A ferromagnet with one antiferromagnetic bond on a graph of six sites and nine bonds

For spins ½, Dᵢⱼ = 1/4 − Sᵢ·Sⱼ projects a pair on its singlet. Up to which K is the polarized state, of energy 0, a ground state?
  (a) H = 4D₁₂ + D₂₄ + D₂₅ + D₃₄ + D₃₅ + D₄₅ + D₄₆ + D₅₆ − K·D₁₃
  (b) H = D₁₂ + 2D₂₄ + 2D₂₅ + 2D₃₄ + 2D₃₅ + 2D₄₅ + D₄₆ + D₅₆ − K·D₁₃
  (c) H = D₁₂ + D₁₃ + D₂₄ + D₂₅ + D₃₄ + D₄₅ + D₄₆ + D₅₆ − K·D₃₅
  (d) H = D₁₂ + 2D₁₃ + D₂₄ + D₂₅ + D₃₄ + 4D₄₅ + 2D₄₆ + D₅₆ − K·D₃₅

Bounds are rounded outwards (lower ones down, upper ones up).

(a) By the octopus inequality of Caputo, Liggett and Richthammer, a star of positive couplings obeys Σᵢ JᵢDₖᵢ ≥ Σ JᵢJⱼDᵢⱼ/ΣJ, summed over the pairs of its ends, just as a star of conductances equals a mesh. Remove sites 6, 2, 4 and 5 in turn:
  D₄₆ + D₅₆ ≥ (1/2)D₄₅, making (3/2)D₄₅
  4D₁₂ + D₂₄ + D₂₅ ≥ (2/3)D₁₄ + (2/3)D₁₅ + (1/6)D₄₅, making (5/3)D₄₅
  (2/3)D₁₄ + D₃₄ + (5/3)D₄₅ ≥ (1/5)D₁₃ + (1/3)D₁₅ + (1/2)D₃₅, making D₁₅ and (3/2)D₃₅
  D₁₅ + (3/2)D₃₅ ≥ (3/5)D₁₃, making (4/5)D₁₃
So H ≥ (4/5 − K)D₁₃, whatever the number of flipped spins.

One flipped spin with amplitudes cᵢ has 2⟨ψ|Dᵢⱼ|ψ⟩ = (cᵢ − cⱼ)². Take the network's voltages, in reverse order: c₁ = 5, c₃ = 0,
  c₅ = (3c₃ + 2c₁)/5 = 2
  c₄ = (3c₃ + 5c₅ + 2c₁)/10 = 2
  c₂ = (4c₁ + c₄ + c₅)/6 = 4
  c₆ = (c₄ + c₅)/2 = 2
Then 2⟨ψ|H|ψ⟩ = 4·1² + 2² + 2² + 2² + 2² − 5²K = 20 − 25K. The threshold is exactly K = 4/5 = 0.8.

Subtracting the mean of c leaves this unchanged, and makes the squared norm 53 − 15²/6 = 31/2. At K = 1, then, the ground-state energy is at least 4/5 − 1 = −1/5 = −0.2 and at most (20 − 25)/(2·(31/2)) = −5/31 ≤ −0.1612. Numerically (uncertified) it is −0.164.

(b) Remove sites 6, 2, 4 and 5 in turn:
  D₄₆ + D₅₆ ≥ (1/2)D₄₅, making (5/2)D₄₅
  D₁₂ + 2D₂₄ + 2D₂₅ ≥ (2/5)D₁₄ + (2/5)D₁₅ + (4/5)D₄₅, making (33/10)D₄₅
  (2/5)D₁₄ + 2D₃₄ + (33/10)D₄₅ ≥ (8/57)D₁₃ + (22/95)D₁₅ + (22/19)D₃₅, making (12/19)D₁₅ and (60/19)D₃₅
  (12/19)D₁₅ + (60/19)D₃₅ ≥ (10/19)D₁₃, making (2/3)D₁₃
So H ≥ (2/3 − K)D₁₃.

The voltages are c₁ = 6, c₃ = 0,
  c₅ = (5c₃ + c₁)/6 = 1
  c₄ = (20c₃ + 33c₅ + 4c₁)/57 = 1
  c₂ = (c₁ + 2c₄ + 2c₅)/5 = 2
  c₆ = (c₄ + c₅)/2 = 1
Then 2⟨ψ|H|ψ⟩ = 4² + 2·1² + 2·1² + 2·1² + 2·1² − 6²K = 24 − 36K. The threshold is exactly K = 2/3 ≈ 0.6667.

The squared norm becomes 43 − 11²/6 = 137/6. At K = 1, then, the ground-state energy is at least 2/3 − 1 = −1/3 ≥ −0.3334 and at most (24 − 36)/(2·(137/6)) = −36/137 ≤ −0.2627. Numerically it is −0.271.

(c) Remove sites 1, 6, 2 and 4 in turn:
  D₁₂ + D₁₃ ≥ (1/2)D₂₃
  D₄₆ + D₅₆ ≥ (1/2)D₄₅, making (3/2)D₄₅
  (1/2)D₂₃ + D₂₄ + D₂₅ ≥ (1/5)D₃₄ + (1/5)D₃₅ + (2/5)D₄₅, making (6/5)D₃₄ and (19/10)D₄₅
  (6/5)D₃₄ + (19/10)D₄₅ ≥ (114/155)D₃₅, making (29/31)D₃₅
So H ≥ (29/31 − K)D₃₅.

The voltages are c₃ = 31, c₅ = 0,
  c₄ = (12c₃ + 19c₅)/31 = 12
  c₂ = (2c₄ + 2c₅ + c₃)/5 = 11
  c₆ = (c₄ + c₅)/2 = 6
  c₁ = (c₂ + c₃)/2 = 21
Then 2⟨ψ|H|ψ⟩ = 10² + 10² + 1² + 11² + 19² + 12² + 6² + 6² − 31²K = 899 − 961K. The threshold is exactly K = 29/31 ≈ 0.9355.

The squared norm becomes 1703 − 81²/6 = 1219/2. At K = 1, then, the ground-state energy is at least 29/31 − 1 = −2/31 ≥ −0.0646 and at most (899 − 961)/(2·(1219/2)) = −62/1219 ≤ −0.0508. Numerically it is −0.051.

(d) Remove sites 1, 6, 2 and 4 in turn:
  D₁₂ + 2D₁₃ ≥ (2/3)D₂₃
  2D₄₆ + D₅₆ ≥ (2/3)D₄₅, making (14/3)D₄₅
  (2/3)D₂₃ + D₂₄ + D₂₅ ≥ (1/4)D₃₄ + (1/4)D₃₅ + (3/8)D₄₅, making (5/4)D₃₄ and (121/24)D₄₅
  (5/4)D₃₄ + (121/24)D₄₅ ≥ (605/604)D₃₅, making (189/151)D₃₅
So H ≥ (189/151 − K)D₃₅.

The voltages are c₃ = 151, c₅ = 0,
  c₄ = (30c₃ + 121c₅)/151 = 30
  c₂ = (3c₄ + 3c₅ + 2c₃)/8 = 49
  c₆ = (2c₄ + c₅)/3 = 20
  c₁ = (c₂ + 2c₃)/3 = 117
Then 2⟨ψ|H|ψ⟩ = 68² + 2·34² + 19² + 49² + 121² + 4·30² + 2·10² + 20² − 151²K = 28539 − 22801K. The threshold is exactly K = 189/151 ≈ 1.2517.

The squared norm becomes 40191 − 367²/6 = 106457/6. At K = 2, then, the ground-state energy is at least 189/151 − 2 = −113/151 ≥ −0.7484 and at most (28539 − 45602)/(2·(106457/6)) ≤ −0.4808. Numerically it is −0.529.